Blume–Capel model on the pyrochlore lattice, with J₁, J₂, J₃, h and D

The infinite pyrochlore lattice has sites (0,0,0), (1,1,0), (1,0,1), (0,1,1), repeated with periods (2,2,0), (2,0,2) and (0,2,2), with metric R² = x² + y² + z². Each site has a spin S = 0 or ±1, and H = Σ J SᵢSⱼ + Σ D Sᵢ² − Σ h Sᵢ, counting each pair once, with couplings labelled by symmetry class.

class | R² | example | pairs per site
1 | 2 | (0,0,0) to (1,1,0) | 3
2 | 6 | (0,0,0) to (2,−1,1) | 6
3 | 8 | (0,0,0) to (−2,2,0), no site at its midpoint | 3

Bound the ground-state energy per site, E₀, for (J₁, J₂, J₃, h, D) = (5, 1, 3, 41, 9), (5, 1, 1, 28, 2) and (20, 8, 15, 280, 54).

With spatial averages M = ⟨S⟩, Q = ⟨S²⟩ and C = ⟨SᵢSⱼ⟩, the energy per site is E = 3J₁C₁ + 6J₂C₂ + 3J₃C₃ − hM + DQ. An inequality that holds in every state of a small cluster can be averaged over all the cluster's symmetry images. That makes it a linear constraint on these moments in any configuration, periodic or not. Below, a, b, c, … are the values on a cluster's sites, in order, and brackets give the classes of their pairs. Each step adds a constraint that the last optimum violates, and minimizes E again. The steps were picked from a wider search, with the final certificate known.

For (5, 1, 3, 41, 9), E = −41M + 9Q + 15C₁ + 6C₂ + 9C₃. Term by term, E ≥ −71 at the moments (M, Q, C₁, C₂, C₃) = (1, 0, −1, −1, −1).
On the site a (0,0,0), the integer N = a has ⟨N⟩ = M and ⟨N²⟩ = Q, so N(N−1) ≥ 0 gives L₁ = −M + Q ≥ 0. It was −1 at the last optimum; now linear programming gives E ≥ −62 at (1, 1, −1, −1, −1).
On the equilateral triangle a (0,0,0), b (−2,2,0), c (−2,0,2) [all pairs in class 3], (a+b+c−1)(a+b+c−2) ≥ 0 gives L₂ = 2 − 9M + 3Q + 6C₃ ≥ 0. It was −10; now E ≥ −47 at (1, 1, −1, −1, 2/3).
On the regular tetrahedron a (0,0,0), b (1,1,0), c (1,0,1), d (0,1,1) [all pairs in class 1], N = a+b+c+d has ⟨N⟩ = 4M and ⟨N²⟩ = 4Q + 12C₁, so (N−2)(N−3) ≥ 0 gives L₃ = 3 − 10M + 2Q + 6C₁ ≥ 0. It was −11; now E ≥ −39/2 at (1, 1, 5/6, −1, 2/3).
On a (1,1,0), b (2,2,0), c (1,0,1), d (0,1,1), e (2,0,2), f (0,2,2) [ab, ac, ad, cd, ce, df in class 1; ae, af, bc, bd, cf, de in 2; be, bf, ef in 3], N = a+b+c+d+e+f has ⟨N⟩ = 6M and ⟨N²⟩ = 6Q + 12C₁ + 12C₂ + 6C₃, so (N−3)(N−4) ≥ 0 gives L₄ = 2 − 7M + Q + 2C₁ + 2C₂ + C₃ ≥ 0. It was −11/3; now E ≥ −137/10 at (−3/10, 0, −1, −79/120, −47/60).
On the sites of L₃, N = a+b+c+d has ⟨N⟩ = 4M and ⟨N²⟩ = 4Q + 12C₁, so (N−1)(N−2) ≥ 0 gives L₅ = 1 − 6M + 2Q + 6C₁ ≥ 0. It was −16/5; now E ≥ −21/2 at (1/2, 1/2, 1/6, 1/4, 1/6).
The certificate is E + 21/2 = L₂ + (1/2)L₃ + 3L₄ + L₅, in which no term is negative. From above, a search of periodic cells suggests S = +1 at (0,0,0), (2,2,0), (1,5,0), (0,1,1), (3,2,1), (1,4,1), (1,3,2), (0,3,3); otherwise S = 0, with periods (2,0,2), (2,4,−2), (−2,4,2) (16-site cell). Per cell SᵢSⱼ sums to 8 over 48, 24 over 96 and 8 over 48 pairs, which matches the optimum, so E₀ = −21/2.
Relative to the ordering energy (a uniformly random configuration’s energy minus this one’s), 6 + 21/2 = 33/2, the gap went 367%, 312%, 221%, 55%, 19%, 0, and dropping one constraint reopens it to 44% (L₂), 5.0% (L₃), 55% (L₄) or 19% (L₅). For general couplings the multipliers are (J₂ + 2D − 2J₁ − 3J₃)/2 on L₁, (J₃ − J₂)/2 on L₂, (h − 2J₁ − 11J₂ − 3J₃ − D)/4 on L₃, 3J₂ on L₄ and (4J₁ + 7J₂ + 3J₃ − h + D)/4 on L₅. Varying h alone, the proof holds for 39 ≤ h ≤ 45. Above 45 the structure is beaten by S = 0 at (0,0,0), (2,2,0), (3,3,0), (1,0,1), (5,0,1), (4,1,1), (3,1,2), (0,2,2), (2,1,3), (0,1,5); otherwise S = +1, with periods (4,2,−2), (4,−2,2), (2,4,2) (24-site cell), with moments (7/12, 7/12, 5/18, 25/72, 1/4).

For (5, 1, 1, 28, 2), E = −28M + 2Q + 15C₁ + 6C₂ + 3C₃. With L₁ to L₅, E ≥ −119/10 at (−1/5, 1, −7/10, −1, −1).
On a (1,1,0), b (2,2,0), c (1,0,1), d (0,1,1), e (2,0,2), f (0,2,2), add these lines, whose means follow the arrows:
  −3(a + b + c + d + e + f) → −18M
  ab + ac + ad + cd + ce + df → 6C₁
  ae + af + bc + bd + cf + de → 6C₂
  be + bf + ef → 3C₃
Over 3⁶ states the least sum is −7, so L₆ = 7 − 18M + 6C₁ + 6C₂ + 3C₃ ≥ 0. It was −13/5; now E ≥ −10 at (1/2, 1, 0, −1/6, 1).
The certificate is E + 10 = (1/4)L₃ + (5/4)L₅ + L₆ + (1 − Q). Take S = −1 at (0,1,1), (1,4,1); otherwise S = +1, with periods (2,0,2), (0,2,2), (2,2,−4) (8-site cell). Per cell SᵢSⱼ sums to 0 over 24, 8 over 48 and 8 over 24 pairs, and the moments are (1/2, 1, 0, 1/6, 1/3), so E₀ = −10.
Relative to the ordering energy, 4/3 + 10 = 34/3, the gap went 17%, 0, and dropping one constraint reopens it to 1.5% (L₃), 26% (L₅) or 17% (L₆). The simpler choice of S = −1 where x − y + z ≡ 2 mod 4; otherwise S = +1 (4-site cell) has moments (1/2, 1, 0, 0, 1), so the certificate's nonzero term is L₆ = 1, and it lies 1 above the lower bound.

For (20, 8, 15, 280, 54), E = −280M + 54Q + 60C₁ + 48C₂ + 45C₃. With L₁ to L₆, E ≥ −106 at (1, 1, 5/6, 5/6, 2/3).
On (0,0,0), (1,1,0) [in class 1], (a+b−1)(a+b−2) ≥ 0 gives L₇ = 1 − 3M + Q + C₁ ≥ 0. It was −1/6; now E ≥ −104 at (1, 1, 1, 2/3, 2/3).
On (0,0,0), (−2,2,0) [in class 3], (a+b−1)(a+b−2) ≥ 0 gives L₈ = 1 − 3M + Q + C₃ ≥ 0. It was −1/3; now E ≥ −97 at (1, 1, 1, 1/2, 1).
On a (1,1,0), b (2,2,0), c (1,0,1), d (2,0,2), e (0,2,2) [ab, ac, cd in 1; ad, ae, bc, ce in 2; bd, be, de in 3], N = a+b+c+d+e has ⟨N⟩ = 5M and ⟨N²⟩ = 5Q + 6C₁ + 8C₂ + 6C₃, so (N−3)(N−4) ≥ 0 gives L₉ = 12 − 35M + 5Q + 6C₁ + 8C₂ + 6C₃ ≥ 0. It was −2; now E ≥ −271/3 at (2/3, 2/3, 7/18, 11/24, 1/3).
On a (0,0,0), b (1,1,0), c (2,2,0), d (1,0,1), e (0,1,1), f (2,0,2), g (0,2,2), add:
  −5a − 9(b + d + e) − 12(c + f + g) → −68M
  2(c² + f² + g²) + a² + b² + d² + e² → 10Q
  2(ab + ad + ae + bc + bd + be + de + df + eg) → 18C₁
  2(bf + bg + cd + ce + dg + ef) → 12C₂
  4(cf + cg + fg) → 12C₃
Over 3⁷ states the least sum is −22, so L₁₀ = 11 − 34M + 5Q + 9C₁ + 6C₂ + 6C₃ ≥ 0. It was −1/12; now E ≥ −451/5 at (7/10, 7/10, 13/30, 1/2, 2/5).
The certificate is E + 451/5 = (49/5)L₁ + (14/5)L₃ + (33/5)L₈ + (24/5)L₉ + (8/5)L₁₀. Take S = 0 at (0,−2,−2), (2,0,−2), (1,3,−2), (0,0,0), (2,2,0), (−1,3,0), (1,5,0), (2,−1,1), (0,1,1), (3,2,1), (1,4,1), (0,−1,3), (3,0,3), (−2,1,3), (1,2,3), (1,1,4); otherwise S = +1, with periods (4,4,0), (4,−4,0), (2,0,6) (48-site cell). Per cell SᵢSⱼ sums to 56 over 144, 120 over 288 and 56 over 144 pairs, and the moments are (2/3, 2/3, 7/18, 5/12, 7/18), so −451/5 ≤ E₀ ≤ −539/6. The gap, (33/5)·(1/18) = 11/30, comes from L₈ = 1/18. The search did not close it.
Relative to the ordering energy, 36 + 539/6 = 755/6, the gap went 13%, 11%, 5.7%, 0.40%, 0.29%, and dropping one constraint widens it to 1.0% (L₁), 0.49% (L₃), 0.73% (L₈), 5.7% (L₉) or 0.40% (L₁₀). The simpler choice of S = 0 at (0,0,0), (1,5,0), (1,0,1), (2,3,1), (0,5,1), (1,3,2); otherwise S = +1, with periods (2,0,2), (2,4,−2), (−2,4,2) (16-site cell) has moments (5/8, 5/8, 1/3, 3/8, 1/3), so the certificate's nonzero terms are L₈ = 1/12, L₉ = 1/4 and L₁₀ = 1/8, and it lies (33/5)·(1/12) + (24/5)·(1/4) + (8/5)·(1/8) = 39/20 above the lower bound.

The searches whose results were kept took 1 s.